First stop band for sound in a laminate of three layers

Longitudinal waves cross an infinite laminate of period 1, obeying −(p u′)′ = λ w u with λ = (2πν)². Its layers have thicknesses d = 0.1, 0.2 and 0.7, moduli p = 50, 10 and 20, and densities w = 8, 3 and 2. Bound the frequencies ν₁ and ν₂ at the edges of the first gap.

Bounds are rounded outwards (lower ones down, upper ones up). Percentages come from the printed numbers, and those after “at least” are rounded down.

The edges are the two lowest antiperiodic eigenvalues λⱼ = 1/xⱼ, and by Hadamard's theorem the period's transfer matrix has (2 + tr T)/4 = Π(1 − λxⱼ). A layer with r = d/p, m = wd and φ² = λrm multiplies (u, pu′) by [[cos φ, r sin φ/φ], [−λm sin φ/φ, cos φ]]. The running product T is a power series with exact rational coefficients, shown here cut short and rounded:

through layer | r | m | T₁₁ | T₁₂ | T₂₁ | T₂₂
1 | 0.002 | 0.8 | 1 − 0.0008λ + 1.0667×10⁻⁷λ² | 0.002 − 5.3333×10⁻⁷λ | −0.8λ + 0.00021333λ² | 1 − 0.0008λ + 1.0667×10⁻⁷λ²
2 | 0.02 | 0.6 | 1 − 0.0228λ + 4.7173×10⁻⁵λ² | 0.022 − 6.8533×10⁻⁵λ | −1.4λ + 0.0066933λ² | 1 − 0.008λ + 1.3627×10⁻⁵λ²
3 | 0.035 | 1.4 | 1 − 0.0963λ + 0.0013402λ² | 0.057 − 0.0011734λ | −2.8λ + 0.084347λ² | 1 − 0.0633λ + 0.00065715λ²

The full, unrounded product has
(2 + tr T)/4 ≈ 1 − 0.0399 λ + 0.000499349 λ² − 2.40353×10⁻⁶ λ³ + 6.07379×10⁻⁹ λ⁴ − 9.44259×10⁻¹² λ⁵ + …

The xⱼ are the Green's operator's eigenvalues, all positive, and Newton's identities give its traces sₙ = Σ xⱼⁿ:
s₁ = Σr Σm/4 = 0.057×2.8/4 = 0.0399
s₂ ≈ 0.0399 s₁ − 0.000499349 × 2 ≈ 0.000593312
s₃ ≈ 0.0399 s₂ − 0.000499349 s₁ + 2.40353×10⁻⁶ × 3 ≈ 1.09597×10⁻⁵
s₄ ≈ 0.0399 s₃ − 0.000499349 s₂ + 2.40353×10⁻⁶ s₁ − 6.07379×10⁻⁹ × 4 ≈ 2.12628×10⁻⁷
s₅ ≈ 0.0399 s₄ − 0.000499349 s₃ + 2.40353×10⁻⁶ s₂ − 6.07379×10⁻⁹ s₁ + 9.44259×10⁻¹² × 5 ≈ 4.24205×10⁻⁹

Since x₁ ≤ s₁, ν₁ ≥ 0.796 (Lyapunov, Krein). The ratio sₙ/sₙ₋₁ bounds x₁ from below, being a weighted mean of the xⱼ. Likewise the roots of (s₃ − xs₂)(s₅ − xs₄) = (s₄ − xs₃)² are Ritz values, and bound x₁ and x₂ from below. From these s₂ to s₅, x² − 0.030882x + 0.00021208 ≈ 0, so x₁ ≥ 0.020573 and x₂ ≥ 0.0103. Each leaves less of s₅ for the other: x₁⁵ + x₂⁵ ≤ s₅, with x₂ ≤ x₁, gives x₁ ≤ 0.021044 and x₂ ≤ 0.0141. The exact traces confirm all four. Without rounding, in terms of ν = 1/(2π√x), and ending at other traces, against a true gap of about 0.33415 (uncertified, from the roots of 2 + tr T):

last trace | ν₁ | ν₂ | share of the gap proved
1 | ≥ 0.796 | ≥ 1.12 | none
2 | [1.01, 1.31] | ≥ 1.21 | none
3 | [1.06, 1.18] | ≥ 1.23 | 15.0%
4 | [1.086, 1.137] | [1.26, 2.65] | 36.8%
5 | [1.097, 1.110] | [1.34, 1.57] | 68.8%
6 | [1.1011, 1.1025] | [1.412, 1.454] | 92.6%
7 | [1.10156, 1.10169] | [1.4319, 1.4383] | 98.8%
8 | [1.101611, 1.101622] | [1.43517, 1.43614] | 99.8%
9 | [1.1016150, 1.1016161] | [1.43567, 1.43582] | 99.97%

Nine traces take 14 ms and forbid 1.1016161 < ν < 1.43567, a band 26% as wide as its central frequency. By their upper bounds, the two edges supply at least 52% and 30% of s₁, and 82% and 16% of s₃. The travel time is Σ√(rm) ≈ 0.0400 + 0.110 + 0.221, so Bragg's condition gives ν ≈ 1.35, inside the gap.